Lowest level of a hexomino with free and repulsive walls

A B · ·
C D E F

In the union of these 6 unit squares, a particle has the energy ∫|∇ψ|² + ∮αψ², so that ∂ψ/∂n + αψ = 0 on the boundary. Here α = 0.5 along the top of AB and the top of EF; and α = 0 (free, or Neumann) on every other wall. Bound the lowest eigenvalue λ, in the continuum. Which shared edges matter most to the lower bound?

Bounds are rounded outwards (lower ones down, upper ones up). Gaps and losses come from the printed bounds.

A constant ψ gives λ ≤ (0.5×4)/6 = 1/3. Along a straight run of squares, the energy per unit probability is at least the lowest level of an interval with the same length and end coefficients.

direction | runs | length | α at the ends | level ≥
along x | AB | 2 | 0, 0 | 0
along x | CDEF | 4 | 0, 0 | 0
along y | AC, BD | 2 | 0, 0.5 | 0.1850
along y | E, F | 1 | 0, 0.5 | 0.4267

No square's two runs are cheaper than A's, so slicing gives λ ≥ 0.185.

From above, try a piecewise bilinear ψ with these corner values:

13 13 12  ·  ·
18 18 15 11 10
20 19 17 14 13

Summed over A to F, ∫|∇ψ|² = (150 + 124 + 16 + 52 + 112 + 60)/6 = 257/3 and ∫ψ² = (8724 + 7630 + 12664 + 10738 + 7366 + 5214)/36 = 13084/9. The integral of ψ² is 606 where α = 0.5. So λ ≤ 1749/6542 ≤ 0.2674.

Hersch's method gives each shared edge its own number p, and adds p∫ψ² over that edge to the energy on one side and −p∫ψ² on the other, which changes nothing in total. Each square then separates into intervals with these Robin coefficients at their ends (α at walls), and λ is at least the lowest square's level. The table gives each interval's two coefficients and its ground state, with rounded constants and coordinates measured within the square, and adds up the exact levels, each rounded down.

square | x ends: ground state | y ends: ground state | level ≥
A | (0, 0.057): cos(0.237x) | (−0.186, 0.5): cos(0.447y + 0.39) | 0.0559 + 0.1998 = 0.2557
B | (−0.057, 0): cosh(0.241(1−x)) | (−0.095, 0.5): cos(0.561y + 0.17) | −0.0581 + 0.3141 = 0.2560
C | (0, 0.083): cos(0.284x) | (0, 0.186): cos(0.418y) | 0.0807 + 0.1750 = 0.2557
D | (−0.083, 0.281): cos(0.405x + 0.20) | (0, 0.095): cos(0.303y) | 0.1637 + 0.0920 = 0.2557
E | (−0.281, 0.162): cosh(0.414(1−x) + 0.41) | (0, 0.5): cos(0.653y) | −0.1713 + 0.4267 = 0.2554
F | (−0.162, 0): cosh(0.414(1−x)) | (0, 0.5): cos(0.653y) | −0.1712 + 0.4267 = 0.2555

Hence λ ≥ 0.2554, set by E. Subdividing tightens this. Each row below uses the optimal p on its grid for the lower bound, and Rayleigh–Ritz with piecewise biquadratic functions for the upper one. Graded parts grow as 1:3:5:… from both ends.

parts per side | numbers p | functions | lower | upper | gap/upper | time
1 | 6 | 37 | 0.2557 | 0.2583 | 1.0% | 7 ms
2 equal | 36 | 121 | 0.2568 | 0.2580 | 0.47% | 10 ms
4 graded | 168 | 433 | 0.25744 | 0.25776 | 0.12% | 20 ms
8 graded | 720 | 1633 | 0.257637 | 0.257720 | 0.032% | 60 ms
16 graded | 2976 | 6337 | 0.257692 | 0.257714 | 0.0085% | 0.2 s

The undivided squares give 0.2557 with optimal p. Here one edge at a time is held at p = 0, a plain Neumann cut, and the others are re-optimized.

edge | size of its best p | λ ≥ | loss
D–E | 0.28 | 0.1850 | 0.0707
E–F | 0.16 | 0.2335 | 0.0222
A–C | 0.19 | 0.2352 | 0.0205
C–D | 0.08 | 0.2506 | 0.0051
B–D | 0.10 | 0.2516 | 0.0041
A–B | 0.06 | 0.2546 | 0.0011